Random springs in a harmonic ladder with unequal legs: the zero-point energy

Atoms of mass 1 (A) and 3 (B) on the infinite ladder with unequal legs (one leg of A sites and one of B sites) have one displacement x each. An A site (1/2 of all) has 2 AA bonds and 1 rung bond, and a B site has 2 BB bonds and 1 rung bond. A bond costs ½K(x_i − x_j)², with K = 1 (AA), 1 (BB) and 3 (rung). Independently, with probability 1/2, each AA bond has its stiffness multiplied by 9.
Bound the quantum ground-state energy per atom, e, with ħ = 1.

Bounds and ranges, including those in percent, are rounded outwards (lower ends down, upper ends up). Gaps and other percentages come from the printed bounds.

Let ξ = 1 or 9 be the factor on an AA bond's stiffness, so that ξ_k = ⟨ξᵏ⟩ = 5, 41, 365, 3281. With D the force-constant matrix in mass-weighted coordinates, e = ½ tr √D per atom. This is 0.81158 to 0.81165 if every ξ = 1, and 1.36836 to 1.36851 if every ξ = 9. It is jointly concave in the ξ's and, as a trace norm, jointly convex in their square roots. By Jensen's inequality, the uniform crystal with ξ = 5 gives e ≤ 1.1438, and that with ξ = 4 = ⟨√ξ⟩² gives e ≥ 1.0761. Raising one ξ lowers D^(−1/2), and with it the slope of e in any other, so e is also concave in the probability. Two pure domains thus give e ≥ 1/2 × 0.81158 + 1/2 × 1.36836 ≥ 1.0899.

At most μ₀ = 1 mode per atom can have ω > 0. The moments μ_k = tr Dᵏ per atom are sums over closed walks on the springs. Staying on one has the weight K(1/m_i + 1/m_j), and stepping to another at the same atom ±K/m. Using one AA bond j times brings a factor ξ_j:
μ₁ = 7/3 + ξ₁ = 22/3
μ₂ = 9 + 6ξ₁ + 2ξ₂ + ξ₁² = 146
μ₃ = 1009/27 + 36ξ₁ + 18ξ₂ + 9ξ₁² + 4ξ₃ + 6ξ₁ξ₂ = 104500/27
μ₄ = 12737/81 + 204ξ₁ + 132ξ₂ + 66ξ₁² + 48ξ₃ + 72ξ₁ξ₂ + 8ξ₄ + 16ξ₁ξ₃ + 9ξ₂² + 2ξ₁²ξ₂ = 9164846/81

Now 2e sums ω over the modes, and μ_k sums ω²ᵏ. By Hölder's inequality, e ≤ ½√(μ₀μ₁) ≤ 1.3541 and e ≥ ½√(μ₁³/μ₂) ≥ 0.8217. Polynomials that are nonnegative for ω ≥ 0 and have no odd power beyond ω, summed over the modes, do better:
(ω − 1.5)²(ω − 5.5)²(ω² + 14ω + 57.25) = ω⁶ − 73.25ω⁴ + 2200.9375ω² − 5659.5ω + 3896.578125 ≥ 0, so 11319e ≤ 3896.578125μ₀ + 2200.9375μ₁ − 73.25μ₂ + μ₃, or e ≤ 1.1673.
ω(ω − 3)²(ω − 6)²(11ω³ + 198ω² + 1251ω + 2916) = 11ω⁸ − 1026ω⁶ + 33291ω⁴ − 539460ω² + 944784ω ≥ 0, so 1889568e ≥ 539460μ₁ − 33291μ₂ + 1026μ₃ − 11μ₄, or e ≥ 0.9642.

Such polynomials with n double roots need the moments up to μ_2n, and the best roots are Gauss nodes. The moments are exact, from an expansion in the fluctuations of ξ with the listed number of terms.
n | μ_2n/μ_(2n−1) | terms | e ≥ | e ≤ | gap/upper bound | seconds from n − 1 to n
2 | 29.2 | 43 | 0.980 | 1.163 | 16% | 0.002
3 | 31.8 | 123 | 1.039 | 1.133 | 8.3% | 0.003
4 | 33.1 | 312 | 1.060 | 1.119 | 5.3% | 0.003
5 | 34.0 | 736 | 1.075 | 1.113 | 3.4% | 0.006
6 | 34.6 | 1656 | 1.0840 | 1.1092 | 2.3% | 0.009
8 | 35.4 | 7684 | 1.0901 | 1.1051 | 1.4% | 0.04
10 | 35.9 | 33332 | 1.0931 | 1.1031 | 0.91% | 0.2
12 | 36.3 | 139460 | 1.0955 | 1.1023 | 0.62% | 1
14 | 36.5 | 571972 | 1.0964 | 1.1016 | 0.47% | 5
16 | 36.8 | 2319876 | 1.0972 | 1.1011 | 0.35% | 19
In all, 1.0972 ≤ e ≤ 1.1011.

The random mixture lies 0.6% to 1.1% above two pure domains. At other probabilities, with n = 15:
probability | μ₁ | μ₂ | e ≥ | e ≤ | excess over domains
0.1 | 62/15 | 41.04 | 0.8677 | 0.8720 | 0.04% to 0.55%
0.25 | 16/3 | 78 | 0.9547 | 0.9594 | 0.4% to 1.0%
0.75 | 28/3 | 222 | 1.2343 | 1.2383 | 0.4% to 0.8%
0.9 | 158/15 | 271.44 | 1.3143 | 1.3178 | 0.1% to 0.4%